Raising a lower bound a few operators at a time: one C–H σ bond and one C–O σ bond of dimethoxymethane

Dimethoxymethane (C₃H₈O₂, SMILES COCOC, with its heavy atoms numbered from the left). Bond lengths in Å: O4–C5 1.42; C5–H13 1.09. We keep 4 electrons in 4 localized RHF/6-31G orbitals, and freeze the other 38. Filled in the mean field: 1 = σ(O4–C5), 2 = σ(C5–H13). Empty: 3 = σ*(O4–C5), 4 = σ*(C5–H13).

Let a_p and b_p remove an up and a down electron from orbital p, and E_pq = a_p†a_q + b_p†b_q. Then H = Σ h_pq E_pq + ½ Σ (pq|rs) (E_pq E_rs − δ_qr E_ps) is defined by these rounded integrals, with h_pq = h_qp and (pq|rs) = (qp|rs) = (rs|pq). Any others are set to zero. That can drop small repulsion integrals, apart from their mean field, which we add to h. With that and the rounding, this H is only a model of the active space. Energies are in millihartree.
h11 = −2512, h22 = −2137, h33 = −1503, h44 = −1254, h12 = −126, h13 = 51, h14 = −33, h23 = 74, h24 = −165, h34 = 46
(11|11) = 802, (11|22) = 390, (11|33) = 682, (11|44) = 393, (22|22) = 694, (22|33) = 440, (22|44) = 636, (33|33) = 656, (33|44) = 441, (44|44) = 632
(12|12) = 12, (13|13) = 179, (14|14) = 12, (23|23) = 26, (24|24) = 158, (34|34) = 25
(11|12) = 17, (11|13) = 105, (11|14) = −4, (11|23) = −38, (11|24) = 88, (11|34) = −17, (22|12) = 12, (22|13) = −86, (22|14) = 23, (22|23) = −7, (22|34) = −13, (33|12) = 13, (33|13) = 30, (33|14) = −4, (33|23) = −24, (33|24) = 107, (33|34) = −6, (44|12) = 7, (44|13) = −84, (44|14) = 18, (44|23) = −2, (44|24) = −16, (44|34) = −6
(12|13) = −9, (12|14) = 10, (12|23) = −16, (12|24) = 10, (12|34) = −14, (13|14) = −9, (13|23) = −5, (13|24) = −35, (13|34) = −8, (14|23) = −13, (14|24) = −5, (14|34) = −15, (23|24) = −7, (23|34) = 21, (24|34) = 7

E₀ is the lowest energy of this finite-basis H for 4 electrons with total spin 0. ⟨H⟩ is linear in the moments γ_pq = ⟨E_pq⟩ and Γ(pq|rs) = ⟨E_pq E_rs⟩ − δ_qr γ_ps, the spin-free one- and two-electron reduced density matrices (RDMs). As H is real, we can take the state to be real, with γ_pq = γ_qp and Γ(pq|rs) = Γ(rs|pq) = Γ(qp|sr). Minimizing ⟨H⟩ over all values of the moments that meet a chosen set of necessary conditions is a semidefinite program, and gives a lower bound (the variational 2-RDM method, or bootstrap).

Our operators are the excitations E_pq, the triplet excitations M_pq = √6 b_p†a_q, the singlet pairs S_pq = b_q a_p + b_p a_q, the triplet pairs T_pq = √6 a_q a_p, the hole pairs S† and T†, and c_p = √2 a_p and c†. The square roots only clear fractions. Averaging a state over all directions of its spin leaves γ and Γ unchanged, so we always do so, for trial states too. Then γ and Γ determine the averages of our operators' products. Normal ordering gives
⟨E_pq†E_rs⟩ = δ_pr γ_qs + Γ(qp|rs)
⟨S_pq†S_rs⟩ = Γ(pr|qs) + Γ(ps|qr)
For holes, add 2δ_pq w_rs + 2δ_rs w_pq − δ_ps w_rq − δ_rq w_ps to each Γ(pq|rs), where w = δ − γ.

The N-representability conditions that we impose are:
- Sum rules, two for the number of electrons and one for the total spin: Σ γ_pp = 4, Σ_r Γ(pq|rr) = 3γ_pq and Σ_r Γ(pr|rq) = 0.
- Box bounds: 0 ≤ γ_pp ≤ 2, 0 ≤ Γ(pp|qq) ≤ 4, and any other γ is within ±1 and Γ within ±2.
- ⟨A†A⟩ ≥ 0 for each single operator A above.
- The square O†O has ⟨O†O⟩ ≥ 0 for every real combination O of the operators in a chosen basis, so that their moment matrix ⟨A†B⟩ is positive semidefinite. It has a block for each type of operator, and the constant 1 counts as type E. Complete blocks give the P (S, T), Q (S†, T†) and G (E, M) conditions.

This H is small enough to diagonalize, so we do that first. To make a trial state, we take the main kets of the exact lowest state, and optimize and round their amplitudes. This trial state, which we don't normalize, gives an upper bound. In its kets, pq creates the singlet pair a_p†b_q† + a_q†b_p†, and pp creates a_p†b_p†.
ψ = 500|11 22⟩ − 46|11 44⟩ − 44|22 33⟩ − 6|11 33⟩ − 5|12 34⟩ − 4|12 33⟩ + 4|33 44⟩ − 3|12 44⟩ − 3|13 22⟩ + 3|13 24⟩ + 2|22 34⟩
Its energy is U ≈ −6298.182, and its correlation energy, counted from its first ket, is 32. The orbitals hold 1.98, 1.98, 0.02 and 0.02 electrons. By the gap we mean U minus the lower bound, and by a gain or loss a rise or fall of the lower bound. We also solve with complete blocks beforehand, and use that bound and E₀ to judge our progress and decide when to stop.

We start with these operators in the basis:
Complete blocks: M, S, T†
The bound is then −6320.10.

At each step we look for single operators or small groups that would rule out the current minimizer, and shortlist them, mainly by cheap estimates that use ψ. We try each candidate by solving again, and keep the one that raises the bound most per operator. Those that we show or work through are picked afterwards: the winner, and a sample that favours large gains and violations. Choices are made before rounding, and ties or very near ties are broken arbitrarily. Gains, losses and computed bounds follow from the rounded gaps, so a very small gain or loss shows as zero. Moments, matrix entries, weights and other diagnostics are each rounded from unrounded values, so they can disagree in the last digits, or show as zero when small. Numbers are computed in floating point unless they are called proved. Proved bounds are rounded outwards, and the windows between them come from the printed numbers, as do percentages. By the minimizer we mean the optimal moments, taken near their analytic centre if they aren't unique.

The dual solution is a certificate: it writes ⟨H⟩ as the bound plus nonnegative terms, such as weighted squares. A term's slack is its value in ψ, so the slacks add up to the gap and show where the bound, or ψ, falls short. In a tight certificate, an operator's square can therefore have a large weight only if the operator nearly annihilates ψ. A certificate's split into squares isn't unique, so squares that we quote in different places can come from different splits.

Step 1. The gap is 21.92. We try 16 candidates, and show 5.
Slack in each block or other part of the certificate, leaving out any that rounds to zero: M 16.0, S 2.6, T† 3.3.
Terms with most slack, taking at most one from each block: the square of M14 − 0.49 M12 + 0.44 M24 − 0.39 M23 + … with weight 64 has 6; the square of T12† − 0.78 T13† − 0.51 T23† − 0.51 T14† + … with weight 28 has 2.9.
(a) The minimizer has Γ(13|24) = 0.47 (0.04 in ψ; coefficient −70 in ⟨H⟩, counting every term with this moment), γ11 = 1.97, γ33 = 0.03, γ44 = 0.03, Γ(13|13) = −0.23, Γ(13|31) = 0.00, Γ(13|42) = 0.00 and Γ(24|42) = 0.00. For O = E24 − 0.5 E13 − 0.3 E31,
⟨O†O⟩ = [γ44 + Γ(24|42)] + 0.25[γ33 + Γ(13|31)] + 0.09[γ11 + Γ(13|31)] − Γ(13|42) − 0.6Γ(13|24) + 0.3Γ(13|13) = 0.030 + 0.008 + 0.177 + 0.000 − 0.282 − 0.069 = −0.136, against 0.13 in ψ.
Adding E13, E24 and E31 gains 8.46.
(b) For O = E24 − 0.2 E31,
⟨O†O⟩ = [γ44 + Γ(24|42)] + 0.04[γ11 + Γ(13|31)] − 0.4Γ(13|24) = 0.030 + 0.079 − 0.188 = −0.079, against 0.080 in ψ.
Adding E24 and E31 gains 4.53.
(c) The minimizer has γ22 = 1.97 and Γ(24|24) = −0.24. For O = E13 − 0.5 E24 − 0.3 E42,
⟨O†O⟩ = [γ33 + Γ(13|31)] + 0.25[γ44 + Γ(24|42)] + 0.09[γ22 + Γ(24|42)] − Γ(13|42) − 0.6Γ(13|24) + 0.3Γ(24|24) = 0.030 + 0.008 + 0.177 + 0.000 − 0.282 − 0.072 = −0.139, against 0.13 in ψ.
Adding E13, E24 and E42 gains 8.80.
Gains from other candidates: E13, E24, E31 and E42 → 12.54; E13 and E42 → 4.49.
We keep E13, E24, E31 and E42. To see why E13 and E31 go together, note that E13|22 33⟩ = E31|11 22⟩. These kets have amplitudes −44 and 500 in ψ, so they cancel in E13 + 0.088 E31. Its square averages to 0.0013 in ψ, against 0.017 for E13 alone. The new certificate has E31 in the square of E24 − 0.34 E13 + 0.12 E42 − 0.07 E31, with weight 184, and its cross terms with E31 supply −25 of the coefficient −70 of Γ(13|24) in ⟨H⟩.

Step 2. The gap is 9.38. We try 19 candidates, and show 6.
Slack by part: E 0.3, M 7.0, S 1.9, T† 0.2.
Terms with most slack: the square of M12 − 0.38 M21 − 0.27 M14 − 0.19 M34 + … with weight 60 has 3.4; the square of S13 + 0.93 S33 + 0.58 S44 − 0.17 S24 + … with weight 132 has 0.8.
(a) The minimizer has Γ(13|13) = −0.22 (−0.17 in ψ; coefficient 179 in ⟨H⟩) and Γ(13|44) = 0.010 (0.000 in ψ; coefficient −168 in ⟨H⟩). For A = E13, B = E44, C = E31 and D = E42,
⟨A†A⟩ = γ33 + Γ(13|31) = 0.0270
⟨A†B⟩ = Γ(13|44) = 0.0098, ⟨B†B⟩ = γ44 + Γ(44|44) = 0.053
⟨A†C⟩ = Γ(13|13) = −0.2207, ⟨B†C⟩ = Γ(13|44) = 0.010, ⟨C†C⟩ = γ11 + Γ(13|31) = 1.97
⟨A†D⟩ = Γ(13|24) = 0.060, ⟨B†D⟩ = γ24 + Γ(24|44) = −0.008, ⟨C†D⟩ = Γ(13|42) = −0.01, ⟨D†D⟩ = γ22 + Γ(24|42) = 1.97
So O = A − 0.2B + 0.1C − 0.03D has ⟨O†O⟩ = −0.0015, against 0.0021 in ψ.
Adding E44 gains 0.20.
(b) The minimizer has Γ(22|22) = 1.950 (1.981 in ψ), γ22 = 1.973, γ44 = 0.03, Γ(24|24) = −0.22 and Γ(44|44) = 0.03. For O = S22† + 0.1 S44†,
⟨O†O⟩ = [4 − 4γ22 + 2Γ(22|22)] + 0.01[4 − 4γ44 + 2Γ(44|44)] + 0.4Γ(24|24) = 0.008 + 0.039 − 0.088 = −0.041, against 0.0008 in ψ.
Adding S22† and S44† gains 4.66.
(c) The minimizer has Γ(11|11) = 1.950 (1.983 in ψ), γ11 = 1.973, γ33 = 0.03, Γ(13|13) = −0.22 and Γ(33|33) = 0.03. For O = S11† + 0.1 S33†,
⟨O†O⟩ = [4 − 4γ11 + 2Γ(11|11)] + 0.01[4 − 4γ33 + 2Γ(33|33)] + 0.4Γ(13|13) = 0.008 + 0.039 − 0.088 = −0.041, against 0.0007 in ψ.
Adding S11† and S33† gains 5.47.
Gains from other candidates: E11, E22 and E44 → 3.25; E33 → 0.25; S11† and S13† → 0.78.
We keep S11† and S33†. Note that S11†|22 33⟩ = S33†|11 22⟩. These kets have amplitudes −44 and 500 in ψ, so they cancel in S11† + 0.088 S33†. Its square averages to 0.00013 in ψ, against 0.031 for S11† alone. The new certificate has S33† in the square of S11† + 0.09 S33†, with weight 224, and its cross terms with S33† supply 83 of the coefficient 179 of Γ(13|13) in ⟨H⟩.

Step 3. The gap is 3.91. We try 25 candidates, and show 8.
(a) The minimizer has γ33 = 0.0199 (0.0168 in ψ) and Γ(11|33) = 0.0002 (0.0017 in ψ). For A = S13† and B = S11†,
⟨A†A⟩ = 2 − γ11 − γ33 + Γ(11|33) + Γ(13|31) = 0.0002
⟨A†B⟩ = −2γ13 + 2Γ(11|13) = −0.0061, ⟨B†B⟩ = 4 − 4γ11 + 2Γ(11|11) = 0.034
So O = A + 0.2B has ⟨O†O⟩ = −0.00088, against 0.0016 in ψ.
Adding S13† gains 0.24.
(b) The minimizer has Γ(12|43) = 0.022 (0.009 in ψ; coefficient −28 in ⟨H⟩), Γ(34|43) = −0.008 (0.000 in ψ; coefficient 25 in ⟨H⟩), γ22 = 1.980, γ44 = 0.020 and Γ(12|21) = −1.965. For O = E34 − 0.9 E12,
⟨O†O⟩ = [γ44 + Γ(34|43)] + 0.81[γ22 + Γ(12|21)] − 1.8Γ(12|43) = 0.0120 + 0.0122 − 0.0396 = −0.0154, against 0.016 in ψ.
Adding E12 and E34 gains 0.30, and separately they gain 0.02 and 0.00.
(c) The minimizer has Γ(12|12) = −0.008 (0.002 in ψ; coefficient 12 in ⟨H⟩) and Γ(23|23) = −0.059 (−0.024 in ψ; coefficient 26 in ⟨H⟩). For A = S22†, B = S11†, C = S33† and D = S44†,
⟨A†A⟩ = 4 − 4γ22 + 2Γ(22|22) = 0.032
⟨A†B⟩ = 2Γ(12|12) = −0.017, ⟨B†B⟩ = 4 − 4γ11 + 2Γ(11|11) = 0.034
⟨A†C⟩ = 2Γ(23|23) = −0.12, ⟨B†C⟩ = 2Γ(13|13) = −0.37, ⟨C†C⟩ = 4 − 4γ33 + 2Γ(33|33) = 3.96
⟨A†D⟩ = 2Γ(24|24) = −0.38, ⟨B†D⟩ = 2Γ(14|14) = −0.07, ⟨C†D⟩ = 2Γ(34|34) = 0.02, ⟨D†D⟩ = 4 − 4γ44 + 2Γ(44|44) = 3.96
So O = A + 0.9B + 0.1C + 0.1D has ⟨O†O⟩ = −0.071, against 0.0007 in ψ.
Adding S22† and S44† gains 0.69, and separately they gain 0.35 and 0.06.
Gains from other candidates: E14 → 0.06; E21, E34 and E43 → 0.42; E21 and E43 → 0.32; S22† → 0.35; S24† → 0.00.
We keep S22†, which puts a singlet pair into σ(C5–H13). Since S22† puts an electron into the nearly full σ(C5–H13), it nearly annihilates ψ, and its square averages to only 0.034 there. The new certificate has S22† in the square of S11† + 0.09 S33† + 0.04 S22†, with weight 225.

Step 4. The gap is 3.56. We try 24 candidates, and show 8.
Terms with most slack: the square of M11 − 0.87 M23 + 0.8 M22 − 0.63 M13 + … with weight 21 has 0.9; the square of S13 + 0.18 S33 − 0.09 S24 − 0.06 S14 + … with weight 425 has 0.6.
(a) The minimizer has Γ(12|43) = 0.021 (0.009 in ψ; coefficient −28 in ⟨H⟩). For A = E12 and B = E34,
⟨A†A⟩ = γ22 + Γ(12|21) = 0.015
⟨A†B⟩ = Γ(12|43) = 0.0210, ⟨B†B⟩ = γ44 + Γ(34|43) = 0.014
So O = A − B has ⟨O†O⟩ = −0.013, against 0.017 in ψ.
Adding E12 and E34 gains 0.19, and separately they gain 0.00 and 0.00.
(b) The minimizer has Γ(11|13) = −0.0133 (−0.0118 in ψ; coefficient 210 in ⟨H⟩) and γ33 = 0.0195 (0.0168 in ψ). For A = S11†, B = S13† and C = S33†,
⟨A†A⟩ = 4 − 4γ11 + 2Γ(11|11) = 0.0331
⟨A†B⟩ = −2γ13 + 2Γ(11|13) = −0.0057, ⟨B†B⟩ = 2 − γ11 − γ33 + Γ(11|33) + Γ(13|31) = 0
⟨A†C⟩ = 2Γ(13|13) = −0.362, ⟨B†C⟩ = −2γ13 + 2Γ(13|33) = 0.023, ⟨C†C⟩ = 4 − 4γ33 + 2Γ(33|33) = 3.96
So O = A + B + 0.1C has ⟨O†O⟩ = −0.0065, against 0.0025 in ψ.
Adding S13† gains 0.23.
(c) For A = S22†, B = S44† and C = S33†,
⟨A†A⟩ = 4 − 4γ22 + 2Γ(22|22) = 0.0326
⟨A†B⟩ = 2Γ(24|24) = −0.377, ⟨B†B⟩ = 4 − 4γ44 + 2Γ(44|44) = 3.96
⟨A†C⟩ = 2Γ(23|23) = −0.10, ⟨B†C⟩ = 2Γ(34|34) = 0.02, ⟨C†C⟩ = 4 − 4γ33 + 2Γ(33|33) = 3.96
So O = A + 0.1B + 0.02C has ⟨O†O⟩ = −0.0055, against 0.00055 in ψ.
Adding S44† gains 0.34.
Gains from other candidates: the constant → 0.01; E14 → 0.02; E21 and E43 → 0.21; E22 → 0.01; S24† → 0.01.
We keep S44†, which puts a singlet pair into σ*(C5–H13). Note that S22†|11 44⟩ = S44†|11 22⟩. These kets have amplitudes −46 and 500 in ψ, so they cancel in S22† + 0.092 S44†. Its square averages to 0.00058 in ψ, against 0.034 for S22† alone. The new certificate has S44† in the square of S22† + 0.14 S11† + 0.09 S44† + 0.04 S33†, with weight 95, and its cross terms with S44† supply 36 of the coefficient 158 of Γ(24|24) in ⟨H⟩.

In tables, O combines the new operators, and perhaps some already in the basis, so that its square has a negative average at the minimizer.

Step 5. The gap is 3.22. We try 24 candidates, and show 9.
Slack by part: E 0.29, M 1.08, S 0.96, S† 0.08, T† 0.81.
The off-diagonal moments that lower the minimizer's energy most, relative to ψ, are Γ(13|24) = 0.072 (0.044 in ψ; coefficient −70 in ⟨H⟩), Γ(11|24) = −0.011 (0.000 in ψ; coefficient 176 in ⟨H⟩), Γ(11|13) = −0.018 (−0.012 in ψ; coefficient 210 in ⟨H⟩) and Γ(13|13) = −0.181 (−0.174 in ψ; coefficient 179 in ⟨H⟩).
add | O | ⟨O†O⟩ | in ψ | gain
1 | E13 + 0.4 E24 + 0.08 E31 + 0.02 | −0.00038 | 0.00076 | 0.05
E12, E34 | E12 − E34 | −0.014 | 0.017 | 0.25
E21, E34, E43 | E43 − 0.9 E21 − 0.2 E34 | −0.014 | 0.016 | 0.28
E21, E43 | E21 − E43 | −0.014 | 0.018 | 0.24
E23 | E24 − 0.3 E23 + 0.1 E42 − 0.03 E31 | −0.00044 | 0.00048 | 0.05
S12† | S22† − 0.3 S12† + 0.1 S44† + 0.03 S33† | −0.0011 | 0.0013 | 0.13
S13† | S13† − 0.9 S22† − 0.1 S44† | −0.0088 | 0.0033 | 0.22
S24† | S11† + S24† + 0.1 S33† | −0.014 | 0.0021 | 0.08
S34† | S22† + 0.09 S44† + 0.02 S33† − 0.02 S34† | −0.00047 | 0.0011 | 0.08
We keep S13†, which puts a singlet pair into σ(O4–C5) and σ*(O4–C5). Since S13† puts an electron into the nearly full σ(O4–C5), it nearly annihilates ψ, and its square averages to only 0.0012 there. The new certificate has S13† in the square of S11† + 0.59 S13† − 0.15 S22† + 0.08 S33† + …, with weight 108, and its cross terms with S13† supply 21 of the coefficient 60 of Γ(13|33) in ⟨H⟩.

Step 6. The gap is 3.00. We try 23 candidates, and show 7.
(a) The minimizer has Γ(12|43) = 0.021 (0.009 in ψ; coefficient −28 in ⟨H⟩), γ22 = 1.980, γ44 = 0.020, Γ(12|21) = −1.968 and Γ(34|43) = −0.006. For O = E12 − E34,
⟨O†O⟩ = [γ22 + Γ(12|21)] + [γ44 + Γ(34|43)] − 2Γ(12|43) = 0.0120 + 0.0140 − 0.0420 = −0.0160, against 0.017 in ψ.
Adding E12 and E34 gains 0.40, and separately they gain 0.00 and 0.00.
(b) The minimizer has Γ(12|14) = −0.005 (0.000 in ψ; coefficient 20 in ⟨H⟩). For A = S11†, B = S24† and C = S33†,
⟨A†A⟩ = 4 − 4γ11 + 2Γ(11|11) = 0.033
⟨A†B⟩ = 2Γ(12|14) = −0.009, ⟨B†B⟩ = 2 − γ22 − γ44 + Γ(22|44) + Γ(24|42) = 0.000
⟨A†C⟩ = 2Γ(13|13) = −0.36, ⟨B†C⟩ = 2Γ(23|43) = 0.00, ⟨C†C⟩ = 4 − 4γ33 + 2Γ(33|33) = 3.96
So O = A + B + 0.1C has ⟨O†O⟩ = −0.017, against 0.0021 in ψ.
Adding S24† gains 0.09.
Gains from other candidates: E11 → 0.07; E21, E34 and E43 → 0.43; E21 and E43 → 0.36; E33 → 0.08; S14† → 0.02.
We keep E12 and E34.

Step 7. The gap is 2.602. We try 17 candidates, and show 7.
Terms with most slack: the square of E12 − 0.96 E34 − 0.89 E13 + 0.54 E24 + … with weight 42 has 0.7; the square of T24† + 0.55 T13† + 0.14 T14† − 0.08 T23† + … with weight 127 has 0.37.
add | O | ⟨O†O⟩ | in ψ | gain
E21, E43 | E12 − E34 + E43 − 0.9 E21 | −0.020 | 0.026 | 0.334
E41 | E24 + 0.3 E13 + 0.09 E42 − 0.01 E41 | −0.00033 | 0.00016 | 0.089
S12† | S13† + 0.8 S22† − 0.6 S12† + 0.09 S44† | −0.0025 | 0.0025 | 0.123
S14† | S13† + 0.9 S11† − 0.3 S14† + 0.07 S33† | −0.00075 | 0.0024 | 0.060
S23† | S13† + 0.1 S23† − 0.01 S33† | −0.00015 | 0.0011 | 0.011
S24† | S11† + S24† + 0.1 S33† | −0.017 | 0.0021 | 0.091
S34† | S11† + 0.9 S22† + 0.1 S33† + 0.1 S44† − 0.04 S34† | −0.0024 | 0.0032 | 0.119
We keep E21 and E43.

Step 8. The gap is 2.268. We try 14 candidates, and show 9.
(a) The minimizer has Γ(13|42) = −0.0104 (−0.0077 in ψ; coefficient −70 in ⟨H⟩) and Γ(13|13) = −0.181 (−0.174 in ψ; coefficient 179 in ⟨H⟩). For A = E13, B = E24, C = E31 and D = E41,
⟨A†A⟩ = γ33 + Γ(13|31) = 0.01806
⟨A†B⟩ = Γ(13|42) = −0.01041, ⟨B†B⟩ = γ44 + Γ(24|42) = 0.0195
⟨A†C⟩ = Γ(13|13) = −0.1808, ⟨B†C⟩ = Γ(13|24) = 0.0564, ⟨C†C⟩ = γ11 + Γ(13|31) = 1.982
⟨A†D⟩ = Γ(13|14) = 0.0240, ⟨B†D⟩ = Γ(14|24) = 0.023, ⟨C†D⟩ = Γ(13|41) = 0.00, ⟨D†D⟩ = γ11 + Γ(14|41) = 1.97
So O = A + 0.3B + 0.08C − 0.02D has ⟨O†O⟩ = −0.00042, against 0.00077 in ψ.
Adding E41 gains 0.130.
(b) The minimizer has Γ(13|13) = −0.181 (−0.174 in ψ; coefficient 179 in ⟨H⟩) and Γ(13|14) = 0.024 (0.008 in ψ; coefficient −18 in ⟨H⟩). For A = S11†, B = S33† and C = S34†,
⟨A†A⟩ = 4 − 4γ11 + 2Γ(11|11) = 0.0330
⟨A†B⟩ = 2Γ(13|13) = −0.3616, ⟨B†B⟩ = 4 − 4γ33 + 2Γ(33|33) = 3.96
⟨A†C⟩ = 2Γ(13|14) = 0.048, ⟨B†C⟩ = −2γ34 + 2Γ(33|34) = 0.00, ⟨C†C⟩ = 2 − γ33 − γ44 + Γ(33|44) + Γ(34|43) = 1.97
So O = A + 0.09B − 0.02C has ⟨O†O⟩ = −0.0011, against 0.00030 in ψ.
Adding S34† gains 0.157.
Gains from other candidates: the constant → 0.101; E11 → 0.098; E14 → 0.098; E22 → 0.094; E23 → 0.035; S12† → 0.124; S24† → 0.119.
We keep S34†, which puts a singlet pair into σ*(O4–C5) and σ*(C5–H13).

Step 9. The gap is 2.111. We try 17 candidates, and show 10.
Slack by part: E 0.86, M 0.36, S 0.35, S† 0.12, T† 0.42.
(a) The minimizer has Γ(12|14) = −0.004 (0.000 in ψ; coefficient 20 in ⟨H⟩). For A = S11†, B = S24† and C = S33†,
⟨A†A⟩ = 4 − 4γ11 + 2Γ(11|11) = 0.034
⟨A†B⟩ = 2Γ(12|14) = −0.009, ⟨B†B⟩ = 2 − γ22 − γ44 + Γ(22|44) + Γ(24|42) = 0.001
⟨A†C⟩ = 2Γ(13|13) = −0.36, ⟨B†C⟩ = 2Γ(23|43) = 0.00, ⟨C†C⟩ = 4 − 4γ33 + 2Γ(33|33) = 3.96
So O = A + B + 0.1C has ⟨O†O⟩ = −0.015, against 0.0021 in ψ.
Adding S24† gains 0.094.
(b) The minimizer has Γ(13|42) = −0.0102 (−0.0077 in ψ; coefficient −70 in ⟨H⟩) and Γ(13|13) = −0.181 (−0.174 in ψ; coefficient 179 in ⟨H⟩). For A = E13, B = E24, C = E31 and D = 1,
⟨A†A⟩ = γ33 + Γ(13|31) = 0.01804
⟨A†B⟩ = Γ(13|42) = −0.0102, ⟨B†B⟩ = γ44 + Γ(24|42) = 0.0193
⟨A†C⟩ = Γ(13|13) = −0.1811, ⟨B†C⟩ = Γ(13|24) = 0.055, ⟨C†C⟩ = γ11 + Γ(13|31) = 1.98
⟨A†D⟩ = γ13 = −0.024, ⟨B†D⟩ = γ24 = −0.013, ⟨C†D⟩ = γ13 = −0.02, ⟨D†D⟩ = 1
So O = A + 0.3B + 0.08C + 0.03D has ⟨O†O⟩ = −0.00088, against 0.00063 in ψ.
Adding the constant gains 0.124.
Gains from other candidates: E11 → 0.121; E14, E23 and E33 → 0.221; E22 → 0.116; E23 and E33 → 0.108; E33 → 0.080; E41 → 0.097; S12† → 0.031; S23† → 0.006.
We keep the constant.

Step 10. The gap is 1.987. We try 12 candidates, and show 6.
Off the diagonal, the energy is lowered most by Γ(24|33) = −0.006 (0.000 in ψ; coefficient 214 in ⟨H⟩), Γ(11|24) = −0.007 (0.000 in ψ; coefficient 176 in ⟨H⟩) and Γ(13|13) = −0.180 (−0.174 in ψ; coefficient 179 in ⟨H⟩).
add | O | ⟨O†O⟩ | in ψ | gain
E11 | E24 − 0.15 E11 + 0.1 E42 − 0.03 E31 + 0.3 | −0.00086 | 0.0011 | 0.075
E33 | E24 + 0.2 E33 + 0.1 E42 − 0.03 E31 | −0.0010 | 0.0017 | 0.073
E41 | E24 + 0.3 E13 + 0.09 E42 − 0.01 E41 + 0.01 | −0.00029 | 0.00019 | 0.088
S12† | S22† − 0.6 S12† − 0.2 S11† + 0.1 S44† | −0.0026 | 0.00078 | 0.029
S14† | S11† + 0.8 S13† − 0.2 S14† + 0.085 S33† − 0.02 S34† | −0.00031 | 0.0015 | 0.029
S24† | S11† + S24† + 0.1 S33† | −0.016 | 0.0021 | 0.091
We keep S24†, which puts a singlet pair into σ(C5–H13) and σ*(C5–H13). The new certificate has S24† in the square of S22† − 0.84 S24† + 0.28 S13† − 0.12 S11† + …, with weight 45, and its cross terms with S24† supply 19 of the coefficient 20 of Γ(12|14) in ⟨H⟩.

Step 11. The gap is 1.896. We try 12 candidates, and show 7.
Terms with most slack: the square of E43 + E12 − 0.97 E34 − 0.95 E21 + … with weight 24 has 0.64; the square of T13† + 0.94 T24† − 0.14 T12† + 0.11 T14† + … with weight 98 has 0.33; the square of S34 + 0.43 S44 + 0.21 S23 − 0.19 S24 + … with weight 90 has 0.14.
(a) The minimizer has Γ(13|41) = 0.0009 (−0.0004 in ψ; coefficient −18 in ⟨H⟩) and Γ(13|13) = −0.180 (−0.174 in ψ; coefficient 179 in ⟨H⟩). For A = E13, B = E14, C = E24 and D = E31,
⟨A†A⟩ = γ33 + Γ(13|31) = 0.01783
⟨A†B⟩ = γ34 + Γ(13|41) = 0.00084, ⟨B†B⟩ = γ44 + Γ(14|41) = 0.0030
⟨A†C⟩ = Γ(13|42) = −0.0095, ⟨B†C⟩ = Γ(14|42) = −0.0009, ⟨C†C⟩ = γ44 + Γ(24|42) = 0.019
⟨A†D⟩ = Γ(13|13) = −0.1798, ⟨B†D⟩ = Γ(13|14) = 0.0160, ⟨C†D⟩ = Γ(13|24) = 0.052, ⟨D†D⟩ = γ11 + Γ(13|31) = 1.982
So O = A − 0.6B + 0.2C + 0.1D has ⟨O†O⟩ = −0.00090, against 0.00072 in ψ.
Adding E14 gains 0.102.
(b) The minimizer has γ44 = 0.0190 (0.0177 in ψ) and γ33 = 0.0178 (0.0168 in ψ). For A = S13†, B = S24† and C = S14†,
⟨A†A⟩ = 2 − γ11 − γ33 + Γ(11|33) + Γ(13|31) = 0.00065
⟨A†B⟩ = Γ(12|34) + Γ(14|32) = 0.000523, ⟨B†B⟩ = 2 − γ22 − γ44 + Γ(22|44) + Γ(24|42) = 0.00064
⟨A†C⟩ = −γ34 + Γ(11|34) + Γ(13|41) = 0.00161, ⟨B†C⟩ = −γ12 + Γ(12|44) + Γ(14|42) = −0.00086, ⟨C†C⟩ = 2 − γ11 − γ44 + Γ(11|44) + Γ(14|41) = 0.0149
So O = A − 0.9B − 0.2C has ⟨O†O⟩ = −0.00013, against 0.0015 in ψ.
Adding S14† gains 0.039.
Gains from other candidates: E11 → 0.057; E33 → 0.055; E41 → 0.075; S12† → 0.041; S23† → 0.017.
We keep E14, which moves an electron from σ*(C5–H13) to σ(O4–C5). The new certificate has E14 in the square of E13 − 0.41 E12 + 0.37 E34 − 0.27 E14 + 0.08 E31 + …, with weight 112, and its cross terms with E14 supply −5.0 of the coefficient −18 of Γ(13|14) in ⟨H⟩.

Step 12. The gap is 1.794. We try 12 candidates, and show 8.
add | O | ⟨O†O⟩ | in ψ | gain
E11 | E24 − 0.093 E11 + 0.09 E42 − 0.025 E31 + 0.19 | −0.00024 | 0.00043 | 0.034
E11, E22, E33, E44 | E11 − E22 + E33 − E44 − 0.4 E14 | −0.0030 | 0.0032 | 0.579
E23 | E24 − 0.6 E23 + 0.1 E42 − 0.02 E31 | −0.0013 | 0.00036 | 0.067
E32 | E13 + 0.3 E24 + 0.08 E31 − 0.01 E32 + 0.02 | −0.00019 | 0.00025 | 0.055
E41 | E24 + 0.3 E13 + 0.09 E42 − 0.01 E41 + 0.01 | −0.00014 | 0.00019 | 0.051
S12† | S12† − 0.9 S13† + 0.8 S24† − 0.04 S34† | −0.0028 | 0.0017 | 0.040
S14†, S23† | S24† − 0.8 S13† + 0.2 S14† − 0.2 S23† | −0.00061 | 0.0017 | 0.047
S23† | S13† − 0.9 S24† + 0.2 S23† − 0.01 S33† | −0.00028 | 0.0018 | 0.016
We keep E11, E22, E33 and E44. The sum E22 + E44 counts the electrons in σ(C5–H13) and σ*(C5–H13) together, and that number fluctuates much less than its parts: its variance is 0.00079 in ψ, against 0.035 for E22 alone. The new certificate has E22 in the square of E44 + E22 − 0.28 E21 − 2 + …, with weight 313, and its cross terms with E22 supply −175 of the coefficient −252 of γ12 in ⟨H⟩.

With 21 operators added, the bound is −6299.397 and the gap is 1.215. We stop here, because little is left to gain in this way.

Gains from completing one block: E → 0.180; S† → 0.031; T → 0.000.
Completing every block, which gives all of P, Q and G, would leave a gap of 1.018. Adding the T1 and T2 conditions as well, ⟨O†O + OO†⟩ ≥ 0 for every cubic O, would leave 0.131.

Call an orbital full if it holds over 1.5 electrons in ψ, empty if under 0.5, and otherwise half-full. This is what the bound loses when a whole class of operators is taken out of the basis, leaving aside the constant and any linear operators:
block | takes electrons from | puts them into | operators | loss
E | full | full | 4 | 1.452
E | empty | full | 3 | 20.57
E | full | empty | 2 | 20.52
E | empty | empty | 4 | 1.433
M | full | full | 4 | 0.240
M | empty | full | 4 | 2.36
M | full | empty | 4 | 2.40
M | empty | empty | 4 | 0.273
S | full, full | – | 3 | 0.831
S | empty, full | – | 4 | 0.263
S | empty, empty | – | 3 | 0.910
S† | – | full, full | 2 | 0.947
S† | – | empty, full | 2 | 0.155
S† | – | empty, empty | 3 | 0.939
T† | – | full, full | 1 | 0.009
T† | – | empty, full | 4 | 0.677
T† | – | empty, empty | 1 | 0.026

A cheaper search takes the candidate with the highest score per operator at each step, without trying the others. Let −v be the lowest eigenvalue that the candidate's block would have at the minimizer, and s the average in ψ of that eigenvector's square. To offset the factors √6, we divide the violations in blocks M, T and T† by 3 before comparing them. From the same start, each score picks up to 13 operators, and stops sooner if it finds no candidate that fits. These are its picks, and the gap after each:
By the violation v: E13, E24, E31 and E42 → 9.38; S22† and S44† → 4.72; S11† and S33† → 3.22; S13† → 3.00; S24† → 2.909; E21 and E43 → 2.507; S12† → 2.381.
By the relative violation v/(v + s): E13 and E42 → 17.43; E24 → 13.12; E31 → 9.38; S22† and S44† → 4.72; S24† → 4.44; S13† → 4.32; S33† → 3.71; S11† → 2.909; S12† → 2.761; E23 → 2.725; the constant → 2.650.
By their product v²/(v + s): E13, E24, E31 and E42 → 9.38; S22† and S44† → 4.72; S11† and S33† → 3.22; S24† → 3.14; S13† → 2.909; S12† → 2.761; E12 and E34 → 2.362.
The search above left 2.268 after 13 operators.

The sum-of-squares certificate for the conditions that we chose, rounded to rational numbers and verified in exact arithmetic, proves E₀ ≥ −6299.398. These are some of its main squares:
weight | operator | slack
453 | E13 − 0.24 E22 − 0.24 E44 + 0.49 + … | 0.10
345 | E24 − 0.22 E44 − 0.21 E22 + 0.42 + … | 0.08
271 | E22 + E44 − 0.32 E21 − 2 + … | 0.43
125 | M13 − 0.31 M11 − 0.14 M33 − 0.12 M24 + … | 0.06
108 | S22† + 0.15 S11† + 0.09 S44† − 0.07 S13† + … | 0.04
69 | M24 − 0.27 M33 − 0.21 M11 − 0.13 M14 + … | 0.04
The sum E22 + E44 counts the electrons in σ(C5–H13) and σ*(C5–H13) together, and that number fluctuates much less than its parts: its variance is 0.00079 in ψ, against 0.034 for E44 alone.

With the trial state, we have proved −6299.398 ≤ E₀ ≤ −6298.182, a window of 1.216, or 3.8% of ψ's correlation energy. Our earlier diagonalization gave E₀ ≈ −6298.313, so the lower bound is off by 1.085 and the upper by 0.131.